Freezing one spin at a time: a lower bound for an acyclic C₁₄H₁₆ dianion in the Hubbard model

The neutral parent is C₁₄H₁₆, with the SMILES [CH2]C(=C)C=CC([CH2])=C(C=C)C(=C)C=C. Its 14 carbons, numbered in that order, have one π orbital each, and the 13 bonds are 1–2–3, 4–5–6–7, 8–9–10, 11–12, 13–14, 2–4, 6–8, 8–11 and 11–13. The Hamiltonian is H = −t Σ hᵢⱼ + U Σ nᵢ↑nᵢ↓, where hᵢⱼ = Σσ (c†ᵢσ cⱼσ + h.c.) hops along a bond. Here t = 1 and U = 2, so energies are in units of t.

We bound E₀, the lowest energy of this finite lattice model with 16 π electrons, from below using only 14×14 matrices.

Bounds are rounded outwards (lower ones down, upper ones up), unless marked “about”. Gaps and percentages come from the printed numbers.

The Hückel levels are ±2.238, ±1.876, ±1.513, ±1.190, ±0.690, ±0.543 and 0 (twice), so 16 free electrons close a shell below a gap of 0.543. Minimizing the one-body part and the interaction separately gives about −12.10. From above, the best determinant found, which breaks spin symmetry with |n↑ − n↓| up to 0.55, gives −6.865 and a matrix-product state of bond dimension 200 gives E₀ ≤ −7.857, a correlation energy of 0.992.

Every multiplet has a state with eight electrons of each spin. Write H = H↑ + H↓, where H↑ has the up spins' one-body terms and half of the interaction. The down electrons don't move in H↑ (a Falicov–Kimball model), so its minimum is found by freezing them on eight atoms, raising those by 1, and filling the lowest eight levels. H↓ has the same minimum. There are 3,003 patterns, in 2,211 symmetry classes, and all were bounded in interval arithmetic in 0.2 s. These are the lowest eight and the highest two. A bond is cut if just one of its ends holds a frozen electron.

frozen on | equivalent patterns | bonds cut | moving electrons there | energy ≥
{2, 4, 5, 6, 9, 11, 13, 14} | 1 | 8 | 3.21 | −4.4614
{2, 5, 6, 7, 9, 11, 13, 14} | 1 | 9 | 3.20 | −4.4291
{2, 4, 5, 6, 8, 9, 11, 14} | 1 | 7 | 3.20 | −4.4222
{2, 4, 5, 6, 7, 9, 11, 14} | 1 | 9 | 3.24 | −4.4061
{2, 4, 5, 6, 9, 11, 12, 13} | 1 | 8 | 3.23 | −4.4034
{2, 5, 6, 8, 9, 11, 13, 14} | 1 | 7 | 3.23 | −4.3909
{2, 4, 5, 6, 9, 10, 11, 14} | 1 | 9 | 3.26 | −4.3891
{2, 4, 6, 8, 9, 11, 13, 14} | 1 | 7 | 3.26 | −4.3824
{1, 3, 6, 7, 8, 9, 10, 12} | 1 | 5 | not unique | −3.2956
{1, 3, 7, 8, 9, 10, 11, 12} | 1 | 5 | not unique | −3.2944

With {2, 4, 5, 6, 9, 11, 13, 14} frozen, the filled levels are −1.688, −1.224, −0.858, −0.691 and 0 (four times), and the next is 1.162. Before rounding, the filled levels add up to the table's first energy, so E₀ ≥ 2×(−4.4614) = −8.9228. That closes 75% of the distance from −12.10 to the upper bound and leaves 107% of the correlation energy.

Nothing yet makes the frozen and the moving electrons share one density, as the two spins do at Sᶻ = 0 in any multiplet. Adding Σ wᵢ(nᵢ↑ − nᵢ↓) to H↑ and subtracting it from H↓ leaves H unchanged, and keeps the halves mirror images. A moving electron now pays wᵢ and a frozen one −wᵢ. The table gives mean densities per spin and atom for the pattern above, each rounded on its own, and tuned values of w, with w₁ = 0.

equivalent atoms | frozen | moving | trial state | w
1, 3 | 0 | 0.84 | 0.69 | 0
2 | 1 | 0.36 | 0.57 | −0.2
4 | 1 | 0.45 | 0.52 | −0.16
5 | 1 | 0.46 | 0.53 | −0.17
6 | 1 | 0.35 | 0.54 | −0.2
7 | 0 | 0.80 | 0.59 | −0.07
8 | 0 | 0.72 | 0.62 | −0.13
9 | 1 | 0.31 | 0.54 | −0.18
10 | 0 | 0.79 | 0.58 | −0.09
11 | 1 | 0.35 | 0.54 | −0.19
12 | 0 | 0.81 | 0.58 | −0.08
13 | 1 | 0.52 | 0.51 | −0.17
14 | 1 | 0.41 | 0.52 | −0.14

lowest patterns now | bonds cut | filled levels' sum ≥ | Σw over the pattern | energy ≥
{1, 4, 6, 9, 10, 11, 12, 13} | 9 | −5.1308 | −1.07 | −4.0608
{1, 4, 6, 7, 9, 10, 11, 14} | 10 | −5.0905 | −1.03 | −4.0605
{1, 4, 6, 9, 11, 12, 13, 14} | 9 | −5.1790 | −1.12 | −4.0590
{1, 4, 6, 7, 9, 11, 12, 13} | 9 | −5.1084 | −1.05 | −4.0584
{1, 4, 6, 9, 10, 11, 12, 14} | 10 | −5.0983 | −1.04 | −4.0583
{1, 4, 6, 9, 10, 12, 13, 14} | 9 | −5.0781 | −1.02 | −4.0581

So E₀ ≥ 2×(−4.0608) = −8.1216, and the gap shrinks by 75%, to 27% of the correlation energy. For other U and electron numbers N the same steps give:

U | N | a lowest pattern at w = 0 | bonds cut | E₀ ≥ | with tuned w | E₀ ≤ (determinant)
−4 | 16 | {1, 3, 4, 6, 8, 10, 12, 13} | 12 | −40.339 | −40.117 | −37.720
0.5 | 16 | {2, 4, 5, 6, 9, 11, 13, 14} | 8 | −14.152 | −13.857 | −13.758
4 | 16 | {2, 4, 5, 6, 9, 11, 13, 14} | 8 | −3.034 | −2.121 | 0.355
8 | 16 | {2, 4, 5, 6, 8, 9, 11, 14} | 7 | 6.702 | 7.678 | 10.742
16 | 16 | {2, 4, 5, 6, 8, 9, 11, 13} | 6 | 23.858 | 24.589 | 27.645
2 | 14 | {2, 5, 7, 8, 10, 12, 13} | 13 | −11.416 | −11.416 | −9.817
2 | 18 | {2, 5, 6, 8, 9, 10, 11, 13, 14} | 6 | −5.369 | −4.420 | −3.392